Free energy of a spin-5/2 Heisenberg cluster on a ring of 4

Quantum spins a, b, c, d of size 5/2 have H = ΣJ S·S′ = a·b + c·d + 3 (a·d + b·c). With ħ and Boltzmann's constant 1, bound F = −T ln Z at T = 15.

Bounds are rounded outwards (lower ones down, upper ones up), and the gaps between them come from the printed numbers.

There are 6⁴ = 1296 states. With X = S(S + 1) = 35/4, the means mₙ of Hⁿ over them are m₁ = 0, m₂ = ΣJ²XX′/3 = (2×(35/4)² + 2×9×(35/4)²)/3 = 6125/12 and, with no triangles, m₃ = −ΣJ³XX′/6 = −(2×(35/4)² + 2×27×(35/4)²)/6 = −8575/12. Exact integer traces give the next ones as 1363915/2, −109383925/36, 46126635275/36, −411953533285/36.

Adding angular momenta, a·b ≥ −35/4, 3 a·d ≥ −105/4, 3 b·c ≥ −105/4 and c·d ≥ −35/4, so H ≥ −70. Parallel spins give the ceiling 50.

Z/1296 is the mean over the spectrum of φ(x) = exp(−(1/15)x), whose derivatives alternate in sign. A Gauss, Radau or Lobatto rule replaces the spectrum by a few weighted nodes with the same first K moments. It fixes none, one or both of those two ends as nodes, and the others are the roots of an orthogonal polynomial. By Hermite's remainder it overestimates Z if it has a node at −70, and otherwise underestimates it.
K = 2: Radau gives (5/53) φ(−70) + (48/53) φ(175/24) ≈ 10.0323 + 0.5570, so F ≥ −142.904.
   Radau gives (240/289) φ(−245/24) + (49/289) φ(50) ≈ 1.64012 + 0.00605, so F ≤ −114.982.
K = 3: Lobatto gives 0.04385 φ(−70) + 0.8413 φ(−651/205) + 0.1148 φ(50) ≈ 4.663 + 1.040 + 0.004, so F ≥ −133.631.
   Gauss, from the roots of 60x² + 84x − 30625, gives 0.48452 φ(−23.303) + 0.5155 φ(21.90) ≈ 2.2909 + 0.1197, so F ≤ −120.703.
K = 4: Radau, from the roots of 36785x² − 442723x − 15171975, gives 0.0183801 φ(−70) + 0.599878 φ(−15.1640) + 0.38174 φ(27.199) ≈ 1.95459 + 1.64856 + 0.06227, so F ≥ −126.990.
   Radau, from the roots of 24715x² + 528823x − 7569765, gives 0.30049 φ(−31.21) + 0.63696 φ(9.813) + 0.062550 φ(50) ≈ 2.4069 + 0.3311 + 0.0022, so F ≤ −122.626.
K = 5: Lobatto, from the roots of x² + 8.77137x − 346.376, gives 0.00939085 φ(−70) + 0.4097042 φ(−23.50662) + 0.53189 φ(14.735) + 0.04901 φ(50) ≈ 0.99865 + 1.96362 + 0.19916 + 0.00175, so F ≥ −124.780.
   Gauss, from the roots of x³ + 4.088573x² − 1330.356x − 1372.293, gives 0.1751582 φ(−38.07895) + 0.61627 φ(−1.0291) + 0.2086 φ(35.02) ≈ 2.21783 + 0.66003 + 0.02020, so F ≤ −123.466.
K = 6: Radau, from the roots of x³ − 11.91972x² − 1137.689x + 5230.328, gives 0.0049545 φ(−70) + 0.264764 φ(−30.6953) + 0.57554 φ(4.467) + 0.15474 φ(38.15) ≈ 0.5269 + 2.0492 + 0.4273 + 0.0122, so F ≥ −124.063.
   Radau, from the roots of x³ + 30.4703x² − 765.871x − 9452.53, gives 0.106669 φ(−43.1437) + 0.5096 φ(−9.764) + 0.3486 φ(22.44) + 0.03510 φ(50) ≈ 1.8931 + 0.9771 + 0.0781 + 0.0013, so F ≤ −123.730.

Twenty traces took 0.5 s. Gaps are relative to −T ln 1296 − F, which is 16.3 at the last row's midpoint, and K = 11 is skipped.
K | F ≥ | F ≤ | gap
6 | −124.063 | −123.730 | 2.0%
7 | −123.878 | −123.803 | 0.46%
8 | −123.840 | −123.823 | 0.10%
9 | −123.8303 | −123.8274 | 0.018%
10 | −123.82879 | −123.82829 | 0.0031%
12 | −123.828461 | −123.828449 | 7.4×10⁻⁵%
For the lower bound at K = 6, the floor −61.65 from a certified diagonalization gives −123.973.

The susceptibility has χT = tr M²e^(−H/T)/Z, with M = ΣSᶻ. The same rules bound that trace, on the spectrum weighted by M², and it is divided by the opposite bound on Z. The mean of M² over all states is ΣX/3 = 35/3, that of M²H is (2/9)ΣJXX′ = 1225/9, and higher powers of H give 251125/36, 185220, 1071947275/108, 3013852520/9. With K = 12:
T | F ≥ | F ≤ | χT ≥ | χT ≤
60 | −434.290 | −434.289 | 9.549 | 9.550
30 | −223.494 | −223.493 | 7.753 | 7.754
15 | −123.829 | −123.828 | 5.118 | 5.119
15/2 | −81.967 | −81.957 | 2.577 | 2.586
15/4 | −68.13 | −67.28 | 0.89 | 1.73